Using the spin of an open shell in a 2-RDM bound: 9 electrons in 6 orbitals of OF at 1.30 Å

OF, with its nuclei 1.30 Å apart along z. We keep 9 electrons in 6 delocalized ROHF/cc-pVTZ orbitals of the doublet, named by their main parts, and freeze the other 8. Filled in the mean field: 1 = s(O) + σ(O–F), 2 = s(O) − σ(O–F), 3 = py(F), 4 = px(O). Half filled: 5 = py(O). Empty: 6 = σ*(O–F).

H = Σ h_pq E_pq + ½ Σ (pq|rs)(E_pq E_rs − δ_qr E_ps), where E_pq = a_p†a_q + b_p†b_q, and a and b annihilate up and down electrons. Our bounds are for this finite model, defined by these rounded integrals, with h_pq = h_qp, (pq|rs) = (qp|rs) = (rs|pq) and all others zero. All energies are in millihartree.
h11 = −6409, h22 = −5625, h33 = −4834, h44 = −5460, h55 = −5440, h66 = −5211, h12 = 149, h16 = −409, h26 = 75, h35 = −255
(11|11) = 773, (11|22) = 670, (11|33) = 536, (11|44) = 713, (11|55) = 709, (11|66) = 724, (22|22) = 700, (22|33) = 524, (22|44) = 647, (22|55) = 650, (22|66) = 669, (33|33) = 847, (33|44) = 388, (33|55) = 433, (33|66) = 623, (44|44) = 820, (44|55) = 728, (44|66) = 631, (55|55) = 799, (55|66) = 640, (66|66) = 757
(12|12) = 165, (13|13) = 31, (14|14) = 119, (15|15) = 109, (16|16) = 138, (23|23) = 27, (24|24) = 58, (25|25) = 58, (26|26) = 176, (34|34) = 3, (35|35) = 62, (36|36) = 28, (45|45) = 39, (46|46) = 33, (56|56) = 35
(11|12) = −38, (11|16) = 105, (11|26) = −17, (11|35) = 50, (22|12) = 17, (22|16) = −2, (22|26) = −35, (22|35) = 27, (33|12) = −168, (33|16) = −81, (33|26) = 187, (33|35) = −121, (44|12) = 96, (44|16) = 127, (44|26) = −114, (44|35) = 88, (55|12) = 85, (55|16) = 114, (55|26) = −98, (55|35) = 92, (66|12) = −78, (66|16) = 42, (66|26) = 40, (66|35) = 1
(12|16) = 30, (12|26) = −142, (12|35) = 60, (13|15) = 34, (13|23) = −22, (13|25) = 19, (13|36) = −16, (13|56) = 20, (14|24) = 61, (14|46) = 39, (15|23) = 5, (15|25) = 61, (15|36) = 12, (15|56) = 36, (16|26) = −78, (16|35) = 59, (23|25) = 4, (23|36) = 23, (23|56) = −11, (24|46) = −1, (25|36) = −4, (25|56) = 2, (26|35) = −76, (34|45) = 10

How cheaply can we narrow the window on the energy E of the lowest doublet, and how much comes from its spin alone? The variational 2-RDM (two-electron reduced density matrix) lower bound, or bootstrap, is a semidefinite program. Its unknowns are the one- and two-body moments (expectation values), and it minimizes ⟨H⟩ under conditions that the true state meets. The moments that it finds, the minimizer, need not be those of any state. They can be taken real, and averaged over spin rotations and the changes of orbitals' signs that leave H unchanged. For an open shell, averaging over rotations makes the program smaller but the bound weaker. We start with the sum rules ⟨N⟩ = 9, ⟨E_pq N⟩ = 9⟨E_pq⟩ and ⟨S²⟩ = ¾, and with ⟨O†O⟩ ≥ 0 for every O that removes two electrons (the P condition), adds two (Q) or moves one (G). Our plan from the start is to take the state with Sz = S in place of the average over rotations. In the first step we compare that with some cheap conditions, and then we set a target for the gap. At each later step we try further conditions, going on to larger ones, up to a limit, if none gains much. We shortlist them by their results, and from that list keep the cheapest that meets the target, or else the cheapest that gains at least two thirds as much as the best.

For orbital 1, say, α1 = a1†a1, β1 = b1†b1, α1′ = 1 − α1, n1 = E11, m1 = 2 − n1, q1 = n1 − 1, S1 is its spin, and z1 and s1 project on zero and single occupation. A configuration lists the number of electrons in each orbital. The upper bound comes from a truncated configuration-interaction (CI) trial state, here CI in the configurations 222210, 202212, 211221, 221220, 112212, 022212, 121221, 122211, 222012, 220212, 111222 and 201222, at −29124.877. Its main configurations, with their weights rounded down, are 222210 96.5%, 202212 1.0%, 211221 0.82%, 221220 0.62%, 112212 0.30%, 022212 0.21%. We build several such states with the help of full CI, which is affordable here, and pick one with a small error. Full CI also guides the search, by showing how much is left to gain. Numbers are computed in floating point unless they are called proved. Proved bounds are rounded outwards. Unproved energies and gains can be off by 1 in their last digit, as we round them so that they add up. Working uses the printed numbers, an expectation value given without working uses the unrounded moments, and a 0 may be a small number rounded.

Step 1. P, Q and G give −29127.901, which leaves a gap of 3.024. We show a few of the moments, rounded, in units of 10⁻⁴. We mostly pick ones that differ a lot from the trial state's, or that a test below depends on.
moment | meaning | trial state | minimizer
z2 | orbital 2 empty | 108 | 118
S1·S4 | spin correlation of orbital 1 and px(O) | 0 | 2
S2·S4 | spin correlation of orbital 2 and px(O) | 0 | 2
S2·S5 | spin correlation of orbital 2 and py(O) | −1 | 44
S5·S6 | spin correlation of py(O) and σ*(O–F) | −4 | −26
E61 | an electron from orbital 1 to σ*(O–F) | 39 | 48
E62² | a pair from orbital 2 to σ*(O–F) | −2025 | −2135
Against the trial state, the minimizer changes the terms of H that move no electrons by +4.06. Among the others, it saves most on moving an electron from orbital 1 to σ*(O–F) (−2.23), then a pair from orbital 2 to σ*(O–F) (−1.94), then a pair from orbital 1 to σ*(O–F) (−1.10).

In this step we search separately for inequalities that involve the total spin, and reserve up to two numbered tests for them, even if other kinds of test promise more. To find the other numbered tests, we scan thousands of simple inequalities at the minimizer, and pick a few that it breaks, favouring short ones with a large estimated gain. For contrast, we sometimes add one that it meets.

(1) Let T = S4 + S5, the spin of px(O) and py(O), and R = S − T. They must couple to spin ½, so T·S = ½(S² + T² − R²) is 0 if T² = 0, and otherwise has these ranges: T² = ¾, −¼ to ¾; T² = 2, −½ to 1. So T² − T·S ≥ 0.
⟨T·R⟩ = ⟨S1·S4 + S2·S4 + S3·S4 + S4·S6 + S1·S5 + S2·S5 + S3·S5 + S5·S6⟩ = 2 + 2 + 2 + 0 + (−12) + 44 + (−3) + (−26) = 9
With T·S = T² + T·R, ⟨T² − T·S⟩ = ⟨−T·R⟩ = −9, which is impossible. The trial state gives 12.2. Mixing in 9/21.2 ≈ 42% of the trial state would repair it, so alone it can close at most that much of the gap.

(2) While px(O) holds one electron, the other orbitals have spin 0 or 1, to make ½ in all. Then S4·S = ½(S² + S4² − (S − S4)²) is ¾ or −¼. So S4·S ≤ ¾ s4.
⟨S4·S⟩ = ⟨¾ s4 + S1·S4 + S2·S4 + S3·S4 + S4·S5 + S4·S6⟩ = ¾(10) + 2 + 2 + 2 + 0 + 0 = 13.5
⟨¾ s4 − S4·S⟩ = ¾(10) − 13.5 = −6, which is impossible. The trial state gives 0.

(3) The spin of py(O) can couple to orbital 2 only while that holds one electron, and S2·S5 is −¾ in a singlet and ¼ in a triplet. So S2·S5 ≤ ¼ s2.
⟨¼ s2 − S2·S5⟩ = ¼(115) − 44 = −15.25, which is impossible. The trial state gives 29.5. So alone it can close at most 15.25/44.75 ≈ 34% of the gap.

Erdahl's T2 condition is ⟨O†O + OO†⟩ ≥ 0 for any sum O of products of a creator followed by two annihilators. The three-body terms cancel. Braces limit O to some orbitals. Three sets in braces give the orbitals for each of O's three factors. Doublet or quartet limits O to that spin. We can ask that a few orbitals have a positive reduced density matrix, with only the electron numbers and spins that the other orbitals can complete. Its higher moments are new unknowns, shared with any other condition on those orbitals.
A condition's cost is its number of Lagrange multipliers: one for an equation or inequality, and r(r + 1)/2 for each spin block with r rows, which makes 2034 for P, Q and G. Its least eigenvalue is that of its matrix at the current minimizer, in the moments' units, with a row for each distinct product of operators. Its gain is the rise in the bound when we add it and solve again. A density matrix has a row for each allowed state. Higher moments are chosen to make the least eigenvalue as large as possible, even where kept conditions share them.
Instead of averaging over rotations, we can take the member |ψ⟩ of the multiplet with Sz = S. Its up and down moments are then separate unknowns, the sum rules say that N↑ − 5, N↓ − 4 and S₊ = Σ a_p†b_p annihilate it, and each block has one change in Sz instead of one spin.
To search for good orbitals for a type of condition, we estimate the gains of many choices, solve with up to three of the most promising, and list the best. Other candidates may just take the orbitals of a numbered test. In all we solve with 13 conditions, and list 10.
condition | cost | least eigenvalue | gain
(3) alone | 1 | – | 0.036
(1) alone | 1 | – | 0.036
(2) for every choice of orbitals | 6 | – | 0.072
density matrix of {2,5} | 14 | −7.5 | 0.036
(1) for every choice of orbitals | 15 | – | 0.036
density matrices of {1,2,5}, {2,5,6} and {3,5,6} | 210 | −8.3 | 0.726
T2 on {1,2,6}†{5}{1,2,6} | 216 | −55 | 0.905
density matrix of {1,2,5,6} | 297 | −7.2 | 1.952
quartet T2 on {1,2,3,5,6} | 1275 | −22 | 1.095
P, Q and G for Sz = S | 5772 | – | 2.112
Taking Sz = S gains most in this table, but we put a low cap on the others' cost. Adding all of T1 instead, as defined below, would gain 0.539 at a cost of 2695. As planned, we take Sz = S from now on, and the gap falls to 0.912. We set a target of 0.3.

Step 2. The unit is now 10⁻⁵.
moment | meaning | trial state | minimizer
s5 | py(O) singly occupied | 98385 | 98102
q5n6 | excess electrons in py(O) times electrons in σ*(O–F) | 1026 | 1359
α3 − β3 | spin density of py(F) | 1594 | 1809
α5 − β5 | spin density of py(O) | 98223 | 97902
E62E53 | electrons from orbital 2 to σ*(O–F) and from py(F) to py(O) | 12534 | 13228

T1 is like T2, but for products of three annihilators. The negative eigenvalues of the whole T1 matrix, over spin orbitals, add up to −294 in those units, with most weight on products of the orbitals 366 (22%), 236 (17%), 266 (15%) and 166 (15%). Those of T2 add up to −5300, led by 6†25 (4%), 6†26 (4%), 5†26 (3%) and 2†45 (3%).

(4) An orbital that is empty or doubly occupied acts as a spin ½ (Anderson's pseudospin), which adding a pair flips. W = ¼[(n1 − 1)(n4 − 1) + (E14² + E41²)] is a product of the pseudospins of orbital 1 and px(O). It is ¼ or −¾ if neither is singly occupied, and otherwise 0. So W ≤ ¼(1 − s1).
⟨¼(1 − s1) − W⟩ = ⟨¼ α4′ + ¼ β4′ + ½ α1′β1′ − ¼ α1′α4′ − ¼ β1′α4′ − ¼ α1′β4′ − ¼ β1′β4′ − a4†b4†b1a1⟩ = ¼(103) + ¼(112) + ½(226) − ¼(0) − ¼(5) − ¼(1) − ¼(15) − 150 = 11.5, so it holds. The trial state gives 26.

(5) This tests the amplitude for moving an electron from orbital 1 to orbital 2 with the T2 operators u = a5†b1b6 and v = a5†b2b6, writing (u,v) for ⟨u†v + vu†⟩.
(u,u) = ⟨β1α5′β6 + β1′α5β6′⟩ = ⟨β6 + β1′α5 − β1′β6 − α5β6⟩ = 2213 + 446 − 493 − 2211 = −45, which is already impossible
(v,v) = ⟨β2α5′β6 + β2′α5β6′⟩ = ⟨β6 + β2′α5 − β2′β6 − α5β6⟩ = 2213 + 1693 − 1692 − 2211 = 3
(u,v) = ⟨−b2†b1α5 + b2†b1β6⟩ = −744 + 766 = 22
For O = 2u − v, (O,O) = 4(−45) + 3 − 4(22) = −265, which is impossible. The trial state gives 40.

(6) X = β1′ + α5 − β6 takes integer values, so X(X − 1) ≥ 0.
⟨½X(X − 1)⟩ = ⟨β6 + β1′α5 − β1′β6 − α5β6⟩ = 2213 + 446 − 493 − 2211 = −45, which is impossible. The trial state gives 3.7.

Spin-resolved P, Q and G count only the part of O|ψ⟩ whose spin equals its Sz = M ≥ 0. With O′ = [S₊, O] and O″ = [S₊, O′], its squared norm is ⟨O†O⟩ − ⟨O′†O′⟩/(2M + 2) + ⟨O″†O″⟩/(2(2M + 2)(2M + 3)). The quadrupole sum rules say that all two-body operators of spin 2 have zero expectation in a doublet.
We solve with 18 conditions, and list 12. From a long list like this one we also drop some at random, but never the best of all.
condition | cost | least eigenvalue | gain
(6) alone | 1 | – | 0.076
(5) alone | 1 | – | 0.096
density matrix of {1,4} | 21 | – | 0.001
T2 on {5}†{6}{1,2} | 48 | −53 | 0.096
(6) for every choice of orbitals | 60 | – | 0.076
T1 on {1,2,3} | 92 | 96453 | 0.000
density matrix of {1,5,6} | 100 | – | 0.086
quadrupole sum rules | 120 | – | 0.230
T2 on {3,5}†{1,2}{2,6} | 462 | −59 | 0.146
spin-resolved P | 786 | 25 | 0.000
spin-resolved Q | 786 | 0 | 0.000
spin-resolved G | 3294 | −53 | 0.170
We keep the quadrupole sum rules, and the gap falls to 0.682.

Step 3.
moment | meaning | trial state | minimizer
s5 | py(O) singly occupied | 98385 | 98121
m3m4 | holes in py(F) times holes in px(O) | 0 | 62
α3 − β3 | spin density of py(F) | 1594 | 1812
α5 − β5 | spin density of py(O) | 98223 | 97948
E62E53 | electrons from orbital 2 to σ*(O–F) and from py(F) to py(O) | 12534 | 13292

The negative eigenvalues of T1 add up to −178, led by 366 (33%), 236 (19%), 256 (12%) and 225 (9%). Those of T2 add up to −2686, led by 2†45 (6%), 6†25 (5%), 2†36 (5%) and 4†23 (4%).

(7) This tests the amplitude for moving a pair from py(F) to px(O) with the T2 operators u = a3†b4b5, v = a4†b3b5, w = a3†b3b4 and x = a1†b4b6.
(u,u) = ⟨α3′β4β5 + α3β4′β5′⟩ = ⟨β4′ − α3′β4′ + α3′β5 − β4′β5⟩ = 98 − 0 + 11 − 64 = 45
(v,v) = ⟨β3α4′β5 + β3′α4β5′⟩ = ⟨β3′ − β3′α4′ − β3′β5 + α4′β5⟩ = 1852 − 30 − 1829 + 56 = 49
(w,w) = ⟨α3′β3β4 + α3β3′β4′⟩ = ⟨α3′ − α3′β3′ − α3′β4′ + β3′β4′⟩ = 40 − 23 − 0 + 31 = 48
(x,x) = ⟨α1′β4β6 + α1β4′β6′⟩ = ⟨β4′ − α1′β4′ + α1′β6 − β4′β6⟩ = 98 − 2 + 374 − 90 = 380
(u,v) = ⟨−a4†b4†b3a3⟩ = −44
(u,w) = ⟨−b5†b3α3′ + b5†b3β4′⟩ = −(−2) + 32 = 34
(u,x) = ⟨−a3†b6†b5a1⟩ = 60
(v,w) = ⟨−a3†b5†b4a4⟩ = −10
(v,x) = 0
(w,x) = ⟨a3†b6†b3a1⟩ = −7
For O = 7u + 5v − 4w − x, (O,O) = 49(45) + 25(49) + 16(48) + 380 + 70(−44) − 56(34) − 14(60) − 40(−10) − 10(0) + 8(−7) = −902, which is impossible. The trial state gives 818. So alone it can close at most 902/1720 ≈ 52% of the gap.

We solve with 18 conditions, and list 12.
condition | cost | least eigenvalue | gain
(7) alone | 1 | – | 0.021
(7) with any coefficients | 10 | −11 | 0.028
T2 on {2,4} | 116 | −0.22 | 0.000
density matrices of {1,2,6}, {1,4,6}, {2,4,6} and {3,4,5} | 400 | – | 0.069
T2 on {2,6}†{2,6}{3,5} | 672 | −33 | 0.044
spin-resolved Q | 786 | 0 | 0.000
spin-resolved P | 786 | 23 | 0.000
T1 on {1,2,6}{1,2,6}{2,3,5,6} | 1178 | −48 | 0.081
T2 on {2,6}†{2,3}{1,2,5,6} | 2190 | −62 | 0.110
T1 on {1,2,3,5,6} | 2660 | −49 | 0.086
spin-resolved G | 3294 | −5.8 | 0.042
T2 on {1,2,6}†{3,5}{1,2,6} | 3312 | −102 | 0.512
We keep T2 on {1,2,6}†{3,5}{1,2,6}, and the gap falls to 0.170.

T2′ extends T2 by letting each of its two squares add its own single annihilators, on any of the same orbitals, to O.
That meets the target. All three spin-resolved conditions and the quadrupole sum rules, in place of our additions, would leave 0.640. Leaving out each addition in turn would lose 0.034 and 0.512. So the quadrupole sum rules, the costliest that the target can spare, could now be dropped, which would save 120 and leave a gap of 0.204. For comparison, P, Q and G for Sz = S would leave 0.492 with all of T1 at a cost of 8610, or 0.132 with all of T2′ at a cost of 109632.

For the conditions that we kept, the Lagrange multipliers write H as a constant plus terms with nonnegative expectation values (a sum-of-squares certificate, too long to print). Rounding them and the trial state, checking in exact arithmetic and rounding the result outwards proves −29125.047 ≤ E ≤ −29124.876.
Evaluating the certificate in the trial state shows where the remaining gap is, rounded so as to add up: 0.061 in Q, 0.079 in G and 0.030 in T2 on {1,2,6}†{3,5}{1,2,6}. The other conditions have under 0.001 each. Full CI gives −29125.009, so 0.132 of the gap is the trial state's own error.